Torsional levels of 3-vinylthiophene

Let φ be the C(also bonded to H and S)–C–C–C dihedral angle of 3-vinylthiophene (SMILES C=Cc1ccsc1). In cm⁻¹, on 2π-periodic functions,

H = −(d/dφ)F(d/dφ) + V, F = 1.55 + 0.07 cos φ + 0.09 cos 2φ,
V = 660 + 41 cos φ − 599 cos 2φ + 110 cos 3φ + 94 cos 4φ + 4 cos 5φ.

V was fitted to MP2/def2-TZVP energies along a relaxed scan (rms error 9 cm⁻¹), and F to the inverse reduced moment of inertia; the rounded numbers define H. Let E₀ < E₁ < … be the levels whose states are even in φ. Bound the ground level E₀ and the spacings above it, and find what they prove about the shape of 3-vinylthiophene. All claims are about this model, not about experiment.

Bounds, including derived ones, the tabulated min U and any figure marked "at least", are rounded outwards (lower ones down, upper ones up). Percentages come from the printed numbers.

Between 0° and 180°, V peaks at 0° (310.0) and 94° (1362.2). The well at 14° has V = 306.5731 and V″ = 451.4195, so its harmonic quantum is √(2·1.697647·451.4195) = 39.1497 and its harmonic ground level 326.1480. The well at 180° has V = 0.0000 and V″ = 2023.000, so its harmonic quantum is √(2·1.570000·2023.000) = 79.7008 and its harmonic ground level 39.8504.

For any S(φ), Barta's inequality with exp S gives E₀ ≥ min U, where U = V − (FS′)′ − FS′². A cosine series S makes U a polynomial in cos φ, whose minimum is checked by Sturm's theorem.

S = −23.7 cos φ gives U ≈ 237.33 − 4.50 cos φ − 190.63 cos 2φ + 116.63 cos 3φ + 106.64 cos 4φ + 4.00 cos 5φ, with the minima 37.65 at 42° and 37.21 at 180°.

S = −24.3 cos φ + 0.24 cos 2φ gives a U with the minima 41.026 at 42° and 39.430 at 172°.

S = −27.55421 cos φ + 1.1405543 cos 2φ + 0.7474811 cos 3φ gives a U with the minima 52 at 73°, 39.860873 at 161° and 39.860869 at 174°.

cosines in S | best min U found | distance to the upper bound 39.860902, relative to the zero-point energy 39.9 | time
1 | 37.2 | 6.7% | 80 ms
2 | 39.42 | 1.1% | 100 ms
3 | 39.860869 | 8.3×10⁻⁵% | 200 ms

Excited levels need another argument. Keep cos mφ for m ≤ M. Within the omitted waves H ≥ 1.45m², and only the first 5 of them couple back, so a finite matrix bounds every level from below. That floor passes E₂ only from m ≈ √(318.8/1.45) = 14.8. The upper ends are Ritz values, and the results after this table use M = 30. Rows that would repeat the one above are left out.

M | E₀ | E₂ | time
6 | [−104, 59] | [88, 415] | 8 ms
12 | [37.2, 40.1] | [173, 319] | 10 ms
18 | [39.86068, 39.86104] | [318.811132, 318.811159] | 20 ms
24 | [39.860901, 39.860902] | [318.811157, 318.811158] | 20 ms

In this table Barta's bound with 3 cosines is passed at M = 24. The lowest harmonic level, 39.8504, is too low by at least 0.010.

With E₁ in [199.8923, 199.8924], the spacing E₁ − E₀ is 160.03 to 160.04. The same truncation works in the other sector, where the bounds are subtracted before rounding. Among sin mφ, the lowest level is 79.968 to 79.969 above E₀. E₀ is about 270.1 below the lowest peak, at 0°.

Which levels belong to the well at 14°? A Ritz vector's residual, over the certified distance to the neighbouring levels, bounds the error in any probability (Davis–Kahan), here by 2×10⁻⁶. The weights from 0° to 94°, with its symmetric images, are:

level | energy | weight
E₀ | [39.860901, 39.860902] | ≤ 0.001
E₁ | [199.8923, 199.8924] | ≤ 0.001
E₂ | [318.811157, 318.811158] | ≥ 0.999

So E₂ is the first of these levels to lie mostly in that range, and it is below the well's rim, 1362.2. That conformer of 3-vinylthiophene is 278.95 to 278.96 cm⁻¹ above the ground level. Against the well at 180°, the minima alone would say 306.57, and the harmonic levels 286.30.

Gaps and ratios use the printed bounds unless stated. Intermediate decimals and uncertified values are each rounded from full precision.